A one-dimensional cluster ABCD with contact forces

The real line holds one particle A of mass 1, one particle B of mass 1, one particle C of mass 1 and one particle D of mass 1. H = Σpᵢ²/2mᵢ + Σgᵢⱼδ(xᵢ − xⱼ) over six pairs (ħ = 1), where g(AB) = −1, g(AC) = 0, g(AD) = −1, g(BC) = −1, g(BD) = 1 and g(CD) = −4. Is ABCD stable, and where is the bottom E of its spectrum?

Decimal bounds, including those on the margin of stability, are rounded outwards (lower ones down, upper ones up). Percentages come from the printed bounds.

A pair of reduced mass μ has the cusp exp(−κ|x|), with κ = −μg: κ(AB) = 1 × 1/2 = 1/2, κ(AC) = 0 × 1/2 = 0, κ(AD) = 1 × 1/2 = 1/2, κ(BC) = 1 × 1/2 = 1/2, κ(BD) = −1 × 1/2 = −1/2 and κ(CD) = 4 × 1/2 = 2. So AB is bound at −½ × 1/2 × 1 = −1/4, AD is bound at −½ × 1/2 × 1 = −1/4, BC is bound at −½ × 1/2 × 1 = −1/4 and CD is bound at −½ × 2 × 4 = −4.

Hall–Post: the internal kinetic energy is the sum of the pairs' relative ones with weights (mᵢ + mⱼ)/4, and each weight divides that pair's energy. Dropping the BD repulsion leaves E ≥ −(1/4)/(1/2) − (1/4)/(1/2) − (1/4)/(1/2) − 4/(1/2) = −19/2 = −9.5000.

Barta: E is at least the least Hψ/ψ of any positive ψ. The product ψ of the six cusps cancels every δ, and decays in each gap at the rate a = Σκ of the pairs spanning it. With vᵢ = −∂ᵢ ln ψ/mᵢ, the twelve orderings up to reflection have
ordering | a | v | Hψ/ψ = −Σ½mv² | probability
ABCD | 1, 1/2, 2 | −1, 1/2, −3/2, 2 | −15/4 | 5/41
ABDC | 1, 1/2, 5/2 | −1, 1/2, −2, 5/2 | −23/4 | 4/41
ACBD | 1, 7/2, 2 | −1, −5/2, 3/2, 2 | −27/4 | 5/287
ACDB | 1, 7/2, 1/2 | −1, −5/2, 3, 1/2 | −33/4 | 20/287
ADBC | 1, 2, 5/2 | −1, −1, −1/2, 5/2 | −17/4 | 1/41
ADCB | 1, 2, 1/2 | −1, −1, 3/2, 1/2 | −9/4 | 5/41
BACD | 1/2, 1/2, 2 | −1/2, 0, −3/2, 2 | −13/4 | 10/41
BADC | 1/2, 1/2, 5/2 | −1/2, 0, −2, 5/2 | −21/4 | 8/41
BCAD | 1/2, 2, 2 | −1/2, −3/2, 0, 2 | −13/4 | 5/82
BDAC | 1/2, 7/2, 5/2 | −1/2, −3, 1, 5/2 | −33/4 | 8/287
CABD | 5/2, 7/2, 2 | −5/2, −1, 3/2, 2 | −27/4 | 2/287
CBAD | 5/2, 2, 2 | −5/2, 1/2, 0, 2 | −21/4 | 1/82
The least value, in ACDB and BDAC, proves E ≥ −33/4 = −8.2500. The probabilities go as 1/Πa, and averaging gives E ≤ −729/164 ≤ −4.4451.

The v need not be a gradient. Squaring ∂ᵢ + mᵢvᵢ proves E ≥ −max Σ½mv² whenever the separation speeds of two neighbours, before and after their exchange, add up to at least −2g: 2 for AB, 0 for AC, 2 for AD, 2 for BC, −2 for BD and 8 for CD. The optimum rounds to this, with v reversed and negated in mirror images.
ordering | v | Σ½mv²
ABCD | −1.06, 0.13, −1.52, 2.44 | 4.70225
ABDC | −0.97, 0.42, −1.74, 2.3 | 4.71745
ACBD | −0.78, −2.13, 1.52, 1.41 | 4.7219
ACDB | −0.82, −1.85, 2.28, 0.39 | 4.7227
ADBC | −1.06, −0.87, −0.71, 2.66 | 4.7301
ADCB | −1.13, −1.75, 2.12, 0.75 | 4.69815
BACD | −0.89, −0.08, −1.53, 2.51 | 4.71975
BADC | −0.89, −0.28, −1.39, 2.57 | 4.70375
BCAD | −0.83, −1.56, −0.11, 2.51 | 4.71735
BDAC | −0.33, −2.31, 0.8, 1.83 | 4.71695
CABD | −2.13, −0.78, 1.47, 1.45 | 4.70435
CBAD | −2.38, 0.35, 0.1, 1.91 | 4.7225
In BACD, for instance, BA has 0.81 + 1.19 = 2 with ABCD, AC has −1.45 + 1.45 = 0 with BCAD and CD has 4.04 + 3.96 = 8 with BADC. Hence E ≥ −4.7301.

For an upper bound, let the rate in a gap depend freely on the two groups that it separates: a = 1 for A–BCD, 0.67 for B–ACD, 2.4 for C–ABD, 2.3 for D–ABC, 0.78 for AB–CD, 3.1 for AC–BD and 2.5 for AD–BC.
ordering | probability | v | Σ½mv² | contacts Σga
ABCD | 0.1187 | −1, 0.22, −1.52, 2.3 | 4.324 | −1 − 0.78 − 9.2 = −10.98
ABDC | 0.1137 | −1, 0.22, −1.62, 2.4 | 4.716 | −1 + 0.78 − 9.6 = −9.82
ACBD | 0.0299 | −1, −2.1, 0.8, 2.3 | 5.670 | −3.1 + 2.3 = −0.8
ACDB | 0.1025 | −1, −2.1, 2.43, 0.67 | 5.882 | −12.4 + 0.67 = −11.73
ADBC | 0.0355 | −1, −1.5, 0.1, 2.4 | 4.510 | −1 + 2.5 − 2.4 = −0.9
ADCB | 0.1271 | −1, −1.5, 1.83, 0.67 | 3.524 | −1 − 10 − 0.67 = −11.67
BACD | 0.1771 | −0.67, −0.11, −1.52, 2.3 | 4.031 | −0.67 − 9.2 = −9.87
BADC | 0.1697 | −0.67, −0.11, −1.62, 2.4 | 4.423 | −0.67 − 0.78 − 9.6 = −11.05
BCAD | 0.0553 | −0.67, −1.83, 0.2, 2.3 | 4.564 | −0.67 − 2.3 = −2.97
BDAC | 0.0427 | −0.67, −2.43, 0.7, 2.4 | 6.302 | 0.67 − 3.1 = −2.43
CABD | 0.0124 | −2.4, −0.7, 0.8, 2.3 | 6.090 | −3.1 + 2.3 = −0.8
CBAD | 0.0154 | −2.4, −0.1, 0.2, 2.3 | 5.550 | −2.4 − 2.5 − 2.3 = −7.2
The unrounded entries give E ≤ −4.5967, and sums of 3, 8 and 24 such functions give −4.6182, −4.6308 and −4.6363 (1.1 s).

Against E ≤ −4.6363, relative gaps are 105% for Hall–Post, 78% for Barta and 1.7% for the unrounded v, whose bound is −4.7130 (30 ms). Dropping the BD repulsion lowers that to −5.162. Uncertified, the optimum's multipliers (and the trial state) give probability 0.135 (0.164) to BADC, 0.139 (0.161) to BACD and 0.125 (0.133) to ADCB, the trial state's three likeliest orderings, while ⟨δ⟩ is 0.57 (0.55) for AB, 0.55 (0.56) for AC, 0.68 (0.63) for AD, 0.50 (0.46) for BC, 0.28 (0.34) for BD and 1.99 (2.00) for CD.

The same bound on the fragments gives thresholds of at least −4.3254 for B + ACD, −17/4 for AB + CD, at least −4.0363 for A + BCD, at least −0.5359 for D + ABC, −1/2 for AD + BC, at least −0.4445 for C + ABD and 0 for AC + BD. So ABCD is stable, by at least 0.3109, or about 6.7% of |E|.